O(4) quantum rotors on the breathing kagome lattice

Each site of the infinite breathing kagome lattice (up and down triangles share corners) has a unit vector n with 4 components, whose squared angular momentum L² has levels l(l + 2). A site has 2 up bonds and 2 down bonds.
H = ½ Σ L_i² − Σ_up n_i·n_j − ½ Σ_down n_i·n_j.
Bound the ground-state energy per site, e.

Bounds are rounded outwards (lower ones down, upper ones up). Gaps come from the printed bounds.

Write the coupling as −(3/2)n·γn, where the matrix γ has 1/3 on up bonds and 1/6 on down bonds. Then −1 ≤ γ ≤ 1, and dropping L² gives e ≥ −3/2. Next give each bond the share |γ_ij| of its ends' kinetic energy. Its ground state is rotation invariant, and there it is |γ_ij| times the pendulum L² − 3 cos θ, with cos θ = n_i·n_j, which is tridiagonal on the zonal harmonics C_l, since cos θ C_l = ((l + 2)C_(l+1) + l C_(l−1))/(2l + 2). Its off-diagonal entries are negative, so putting any positive numbers in place of the C_l bounds it by the least ratio of a row's value to its C_l. Successive ratios C_l/C_(l−1) = 0.221, 0.118, 0.0816, 1, 1, … give at least −0.663. The shares add up to ½ per site, so e ≥ −0.332.

Completing a square gives L_i² ≥ div F_i − F_i² for any tangent field F_i. For a matrix B = b(γ), let F_i be the part of (Bn)_i tangent to the sphere, and s = n_i·(Bn)_i. Then L_i² ≥ 3(B_ii − s) + s² − (Bn)_i², and s² − 3s ≥ −9/4. What is left of H is a quadratic form in unit vectors, which its extreme eigenvalue bounds, so
e ≥ (3/2) tr b − 9/8 − ½ max(b² + 3γ),
with the trace taken per site and the maximum over −1 ≤ γ ≤ 1. Closed walks, with steps u = 1/3 and v = 1/6, give tr γ² = 2u² + 2v² = 5/18, tr γ³ = 2u³ + 2v³ = 1/12, tr γ⁴ = 6u⁴ + 16u²v² + 6v⁴ = 83/648, tr γ⁵ = 10u⁵ + 20u³v² + 20u²v³ + 10v⁵ = 95/1296 and tr γ⁶ = 22u⁶ + 96u⁴v² + 28u³v³ + 96u²v⁴ + 22v⁶ ≈ 0.0766, while tr γ = 0.
b = 1.854 − 0.809γ has tr b = 1.854 and b² + 3γ = 3.437316 + 0.000228γ + 0.654481γ² ≤ 4.0921, so e ≥ −0.391.
b = 1.875 − 0.864γ − 0.267γ² has tr b ≈ 1.80083 and b² + 3γ = 3.515625 − 0.24γ − 0.254754γ² + 0.461376γ³ + 0.071289γ⁴ ≤ 3.5536, so e ≥ −0.201.
b = 1.864 − 0.819γ − 0.246γ² − 0.108γ³ has tr b ≈ 1.78667 and b² + 3γ = 3.474496 − 0.053232γ − 0.246327γ² + 0.000324γ³ + 0.23742γ⁴ + 0.053136γ⁵ + 0.011664γ⁶ ≤ 3.4775, so e ≥ −0.184.
The spherical model's b = √(3.234 − 3γ) has tr b ≥ 1.7226 by Gauss quadrature, so e ≥ −0.159.

From above, independent rotors with |ψ|² = exp(κ cos θ) have ⟨cos θ⟩ = m(κ) = I₂(κ)/I₁(κ) and energy (3/8)κm − (3/2)m². No κ that was tried goes below 0. Let h = 3γn. The Jastrow state |ψ|² = exp(½β Σ n·h) has, by parts, the energy ((3/8)β − ½)⟨n·h⟩. Take β = 0.59. Given the neighbours, n·h has the mean |h|m(β|h|). As m(x)/x falls, |h| ≤ 3, and ⟨h²⟩ ≥ 5/2 by Griffiths' inequality, ⟨n·h⟩ ≥ (5/6)m(1.77) ≥ 0.3284, and e ≤ −0.091. Let |ψ|² be the distribution of the directions of Gaussian vectors, each component with covariance R = (3 + 1 − 3γ)^(−1/2). Their correlation ρ ≥ 0.1716 and 0.08486 across bonds gives ⟨n_i·n_j⟩ = (9π/32)ρ ₂F₁(½, ½; 3; ρ²) ≥ 0.1519 and 0.07502. The kinetic energy is ⅛ of the Fisher information under rotations, which forgetting the lengths can't raise. So it is at most (3/2)(R_ii (R⁻¹)_ii − 1) ≤ 0.09895, and e ≤ 0.09895 − 0.1519 − 1/2 × 0.07502 ≤ −0.090.

The table collects the lower bounds, by the degree of b. Gaps to −0.091 are relative to the best trial state's |e|, 0.091.
method | e ≥ | gap | seconds
single bonds | −0.332 | 265% | –
degree 1 | −0.391 | 330% | 0.005
degree 2 | −0.201 | 121% | 0.009
degree 3 | −0.184 | 102% | 0.01
degree 5 | −0.162 | 78% | 0.02
degree 8 | −0.159 | 75% | 0.06
square root | −0.159 | 75% | 0.2
So −0.159 ≤ e ≤ −0.091. Second-order perturbation theory gives −(1 + 1/4)/12 ≈ −0.104, which isn't excluded. Spin waves give −3/2 + 3/2 × 1.640 ≈ 0.96, above a trial state.

With N components, the coupling scaled as N(N − 1), and the better lower bound's gap relative to the size of the upper bound:
N | factor | e ≥ (bonds) | e ≥ (square root) | e ≤ | state | gap
2 | 1/6 | −0.0571 | −0.0404 | −0.0156 | Jastrow | 159%
3 | 1/2 | −0.169 | −0.090 | −0.046 | Jastrow | 96%
5 | 5/3 | −0.550 | −0.247 | −0.158 | Gaussian | 56%
9 | 6 | −1.944 | −0.793 | −0.624 | Gaussian | 27%
16 | 20 | −6.45 | −2.50 | −2.18 | Gaussian | 15%
32 | 248/3 | −26.43 | −9.97 | −9.33 | Gaussian | 6.9%